Moment bounds for a ligand-centred triangle of three spin-1/2 ions, with a hole

The cluster has five orbitals and six electrons, with model parameters in eV:
- ions A, B and C: orbital d₁ at ε = −3; U = 6
- ligand L: orbitals x and y at ε = −8; U = 4, J = 0.8
Each atom has Σ εᵢnᵢ + U Σ nᵢ↑nᵢ↓, plus Kanamori's (U − 5J/2)nᵢnⱼ − 2J Sᵢ·Sⱼ + J(c†ᵢ↑c†ᵢ↓cⱼ↓cⱼ↑ + h.c.) for each pair of its orbitals. The hopping −t Σσ (c†ᵢσ cⱼσ + h.c.) has t = 1.2 for A(d₁)–L(x); t = −0.6 for B(d₁)–L(x) and C(d₁)–L(x); t = 1.04 for B(d₁)–L(y); t = −1.04 for C(d₁)–L(y).

E(S) is this finite model's lowest energy with total spin S, measured from −25 eV, the rounded minimum without hopping. Do high-degree operators on single atoms or bilinears between atoms give the better lower bound?

Bounds are rounded outwards (lower ones down, upper ones up). Gaps and percentages come from the printed numbers.

Writing n(s) for n electrons with spin s, the interacting atoms have these lowest energies at and near their fillings:
- A, B and C: 0(0) at 0; 1(1/2) at −3; 2(0) at 0
- L: 1(1/2) at −8; 2(0) at −12.8; 2(1) at −14.4; 3(1/2) at −16; 4(0) at −16

Without hopping, a lowest state has 1(1/2) on A, 1(1/2) on B, 1(1/2) on C and 3(1/2) on L, at −3 − 3 − 3 − 16. With it, numerical eigenvectors give E(0) ≤ −2.0502, E(1) ≤ −1.7439 and E(2) ≤ −0.4300. For certified lower bounds we minimize ⟨H⟩ over symmetric moments that make ⟨X†Y⟩ positive semidefinite for X and Y in one list for the whole cluster, in a state annihilated by Σnᵢ − 6, by the total Sᶻ − S and S⁺, and by operators that lead to an impossible sector. The list always has 1, c, c† and the bilinears within each atom.

One route adds the bilinears between atoms, which gives the D, Q and G conditions. The other makes each interacting atom's density matrix positive, and adds the spin-½ parts of its cubic operators c†cc and quintic ones c†c†ccc, with adjoints, in which just one orbital, a hopping one, appears an odd number of times. For example, with L's orbitals numbered in order, the commutator of c₁↑ with that atom's energy is −8c₁↑ + 4n₁↓c₁↑ + 1.6n₂↑c₁↑ + 2.4n₂↓c₁↑ − 0.8S⁻₂c₁↓ + 0.8c†₁↓c₂↓c₂↑. Spin dressing adds Sᶻc↑ + S⁻c↓, with an ion's spin and another atom's hopping electron.

constraints | moments for each S | seconds | E(0) ≥ | E(1) ≥ | E(2) ≥ | gap/|E(0)|
atomic density matrices | 65, 130, 130 | 0.4 | −5.094 | −4.159 | −0.4301 | 148%
those + cubic | 128, 256, 256 | 0.6 | −2.742 | −2.263 | −0.4301 | 34%
those + cubic + quintic | 176, 352, 352 | 1.1 | −2.610 | −2.227 | −0.4301 | 27%
DQG | 190, 465, 465 | 1.0 | −2.1253 | −1.7486 | −0.4301 | 3.7%
DQG + atomic density matrices | 194, 472, 472 | 3.3 | −2.1253 | −1.7486 | −0.4301 | 3.7%
both routes | 269, 622, 622 | 4.9 | −2.1253 | −1.7486 | −0.4301 | 3.7%
both + spin dressing | 461, 1045, 1045 | 13 | −2.0901 | −1.7486 | −0.4301 | 1.9%

For the singlet, which hopping takes down to −2.05 eV, the atomic route leaves 7.5 times the gap that DQG does. The trial states put the triplet 306.3 meV above the singlet, and the table proves at least 301.6 meV. These are some uncertified optimal moments for S = 0, each rounded on its own, where a hop is Σσ (c†c + h.c.).

mean of | first row | with cubic | DQG | last row | trial state, symmetrized
electrons in A(d₁) | 1.000 | 1.008 | 1.000 | 0.995 | 0.992
electrons in B(d₁) | 1.000 | 1.008 | 1.000 | 0.995 | 0.991
electrons in C(d₁) | 1.000 | 1.008 | 1.000 | 0.995 | 0.991
electrons in L(x) | 1.500 | 1.488 | 1.501 | 1.508 | 1.513
electrons in L(y) | 1.500 | 1.488 | 1.500 | 1.507 | 1.512
spin squared on A | 0.750 | 0.671 | 0.657 | 0.654 | 0.658
spin squared on B | 0.750 | 0.671 | 0.657 | 0.654 | 0.658
spin squared on C | 0.750 | 0.671 | 0.657 | 0.654 | 0.658
hop A(d₁)–L(x) | 1.414 | 1.117 | 0.984 | 0.991 | 0.974
hop B(d₁)–L(x) | −0.707 | −0.558 | −0.492 | −0.496 | −0.487
hop B(d₁)–L(y) | 1.225 | 0.967 | 0.853 | 0.859 | 0.844
hop C(d₁)–L(x) | −0.707 | −0.558 | −0.492 | −0.496 | −0.487
spin product of A and B | −0.249 | −0.221 | −0.205 | −0.210 | −0.216

Scaling every hopping changes the comparison as follows, leaving out S = 2 (within 1 meV throughout).

S | factor | E(S) ≤ | with cubic | gap | DQG | gap
0 | 0.25 | −0.1553 | −0.260 | 67% | −0.1690 | 8.8%
0 | 0.5 | −0.5894 | −0.914 | 55% | −0.6293 | 6.8%
0 | 2 | −6.2723 | −7.130 | 14% | −6.3379 | 1.0%
0 | 4 | −16.6548 | −17.198 | 3.3% | −16.6780 | 0.14%
1 | 0.25 | −0.13234 | −0.1945 | 47% | −0.13243 | 0.068%
1 | 0.5 | −0.50350 | −0.732 | 45% | −0.50433 | 0.16%
1 | 2 | −5.1858 | −5.871 | 13% | −5.1950 | 0.18%
1 | 4 | −13.2492 | −13.864 | 4.6% | −13.2564 | 0.054%